Free energy of a four-state model with exclusions on the square lattice

Each site of the infinite square lattice is in one of the states a, b, c, d. Nearest neighbours may not form the pairs aa, bb, cc, cd or dd, in either order. The states have activities (1, 3, 3, 3). Bound κ = lim Z^(1/N), where Z sums these weights on a rectangle of N sites with free boundaries. The free energy per site is −kT ln κ.

Bounds are rounded outwards (lower ones down, upper ones up), and the gaps between them come from the printed numbers.

Let λₙ and μₙ be the growth factors of Z per row on an open strip and on a cylinder, with rows of n sites. Building Z column by column instead uses a matrix S that is symmetric, because the weights are mirror symmetric. Rayleigh's principle for S, with half of a strip as trial vector, gives κ^(n−m) ≥ λₙ/λₘ for odd m < n, and tr Sⁿ gives κⁿ ≤ μₙ for even n (Calkin–Wilf).

Each growth factor is the top eigenvalue of a transfer matrix T. Rows equivalent under spatial symmetry or exchanging c with d form one class, as do those joined by a slash, which continue alike. Entry (i, j) sums the weights of all rows of class j that can follow one of class i. Rows that are forbidden, or that nothing can follow, are left out.

Strip of 1, on a, b, c: T = [0 3 6; 1 0 6; 1 3 0] has the characteristic factor x³ − 27x − 36, so λ₁ ≈ 5.7657.
Strip of 2, on ab, ac, bc: T = [3 6 18; 3 6 18; 3 6 18], so λ₂ = 27. Closing it changes nothing, so μ₂ = λ₂.
Strip of 3, on aba, abc, aca, acb, bab, bac, bcb, cac/cad, cbc/cbd: T = [0 0 0 0 9 36 54 36 0; 0 0 0 18 9 18 54 0 0; 0 0 0 0 9 36 0 36 108; 0 18 0 0 0 18 0 36 108; 3 36 6 0 0 0 0 0 108; 3 18 6 18 0 0 0 0 0; 3 36 0 0 0 0 0 36 108; 3 0 6 36 0 0 54 0 0; 0 0 6 36 9 0 54 0 0] maps (16, 14, 21, 21, 19, 6, 22, 16, 17) to (2151, 1845, 2799, 2772, 2514, 804, 2964, 2118, 2241), so 1845/14 ≤ λ₃ ≤ 2964/22. Numerically, λ₃ ≈ 132.80.
Cylinder of 3, on abc alone: μ₃ = 36.
Cylinder of 4, on abab, abac, abcb, acac/acad, acbc/acbd, bcbc/bcbd: T = [9 36 108 36 0 324; 9 36 54 36 108 0; 9 18 108 0 108 324; 9 36 0 36 216 324; 0 18 54 36 216 324; 9 0 108 36 216 324] maps (29, 12, 33, 36, 38, 41) to (18837, 7875, 21429, 23481, 24786, 26613), so 26613/41 ≤ μ₄ ≤ 7875/12. Numerically, μ₄ ≈ 650.27.

Each eigenvalue lies between a Rayleigh quotient and the largest ratio (Tv)ᵢ/vᵢ of a positive vector (Collatz–Wielandt), and what follows uses those enclosures unrounded, or the exact values. The table takes the best m, and gives the least gap so far in ln κ over the estimated entropy, Δ ≈ 0.66 per site. The time at n = 5 includes finding μ₅.
n | m | κ ≥ | κ ≤ | gap/Δ | time
2 | 1 | 4.6828 | 5.1962 | 16% | <0.01 s
3 | 1 | 4.7991 | – | 12% | <0.01 s
4 | 3 | 5.0047 | 5.0498 | 1.4% | <0.01 s
5 | 3 | 5.0188 | – | 0.93% | 0.02 s
6 | 5 | 5.0417 | 5.0457 | 0.12% | 0.06 s
7 | 5 | 5.0430 | – | 0.081% | 0.06 s
8 | 7 | 5.04516 | 5.04552 | 0.011% | 2 s
9 | 7 | 5.04528 | – | 0.0072% | 2 s

Parity matters here: μ₃^(1/3) = 3.302 is below κ.

Altogether 5.04528 ≤ κ ≤ 5.04552, so 1.618453 ≤ ln κ ≤ 1.618501. With all weights raised to the powers 1 ∓ 0.02, μ₈ gives κ ≤ 4.95019 and κ ≤ 5.14290. As ln κ is convex in that power, chords to κ ≥ 5.04528 bound its slope, the mean log weight per site: 0.9513 ≤ ⟨ln w⟩ ≤ 0.9582. So the entropy has 0.6602 ≤ ln κ − ⟨ln w⟩ ≤ 0.6673.